The mixture A₃B in a one-dimensional trap, with Gaussian forces

Three bosons A of mass 6 and one particle B of mass 1 move in ℝ, each with p²/2m + ½mx² (ħ = ω = 1). A pair at distance r has V = −4 exp(−r²/2.25) for AA and V = −4 exp(−r²/2.25) for AB. E is the ground-state energy.

Bounds, including those on the pairs' levels, are rounded outwards (lower ones down, upper ones up). The gap and percentages come from the printed numbers.

The total mass is 18 + 1 = 19. Post's identity makes H − 1/2 a sum of pair terms ½wp² + ½kr² + V, with k = mm′/19 and w = (m + m′)²/(19mm′). Bazley's projection certifies their levels.
pair | number | k | w | √(wk) | first order | level ≥
AA | 3 | 36/19 | 4/19 | 0.6316 | 0.3158 − 3.7330 | −3.4756
AB | 3 | 6/19 | 49/114 | 0.3684 | 0.1842 − 3.2460 | −3.3877
So E ≥ 0.5 − 3 × 3.4756 − 3 × 3.3877 = −20.0899.

The internal kinetic energy of A₃ can be reshared, since any normalized mix of pᵢ − P/N, pⱼ − P′/N′ and two species' relative momentum is conjugate to r, with P and P′ their total momenta. A share s from N bosons of total mass M gives like pairs w = 4s/M, and n unlike pairs √w = Σ√(s(N − 1)²/Mn) + √((M + M′)²/19MM′n). A gives 0.83 (was 18/19) to AA and 0.17 (was 1/19) to AB (0.29 s to optimize).
pair | w, rounded down | √(wk) | first order | level ≥
AA | 0.83 × 2/9 ≥ 0.18444 | 0.5912 | 0.2956 − 3.7485 | −3.5085
AB | [√(0.17 × 2/27) + √(19/54)]² ≥ 0.49757 | 0.3964 | 0.1982 − 3.2047 | −3.3439
Now E ≥ 0.5 − 3 × 3.5085 − 3 × 3.3439 = −20.0572.

From above take exp(−½Σar²), with a = 3.2 for AA and 0.99 for AB. A pair has ⟨r²⟩ = (1/2)R and ⟨exp(−r²/2.25)⟩ = (1 + R/2.25)^(−1/2), where R is its resistance in a network of conductances a. Modes within A have stiffness 3 × 3.2 + 1 × 0.99 = 10.59. Energies are rounded up.
pair | R | (1/4)a(1/m + 1/m′) | (1/4)kR | ⟨V⟩ | all such pairs
AA | 2/10.59 ≈ 0.18886 | 0.26667 | 0.08946 | −3.84200 | −10.45761
AB | (2/3)/10.59 + 1/2.970 ≈ 0.39965 | 0.28875 | 0.03156 | −3.68601 | −10.09710
With the centre of mass, E ≤ −20.0547.

So −20.0572 ≤ E ≤ −20.0547. The gap 0.0025 is 0.011% of the trial state's Σ|⟨V⟩| = 22.6, and resharing closed 93% of Post's. Gaussians of the unrounded widths overshoot the reshared levels by totals of 0.0003 for AA and 0.0021 for AB, leaving 0.0001 for the trial state's extra kinetic energy and rounding.

Changing only AB gives:
V for AB | A's share to AB | Post | reshared | upper
4 exp(−r²/2.25) | 0.079 | −5.112 | −5.110 | −2.356
−2 exp(−r²/2.25) | 0.1 | −14.593 | −14.588 | −14.585
−8 exp(−r²/2.25) | 0.29 | −31.350 | −31.242 | −31.239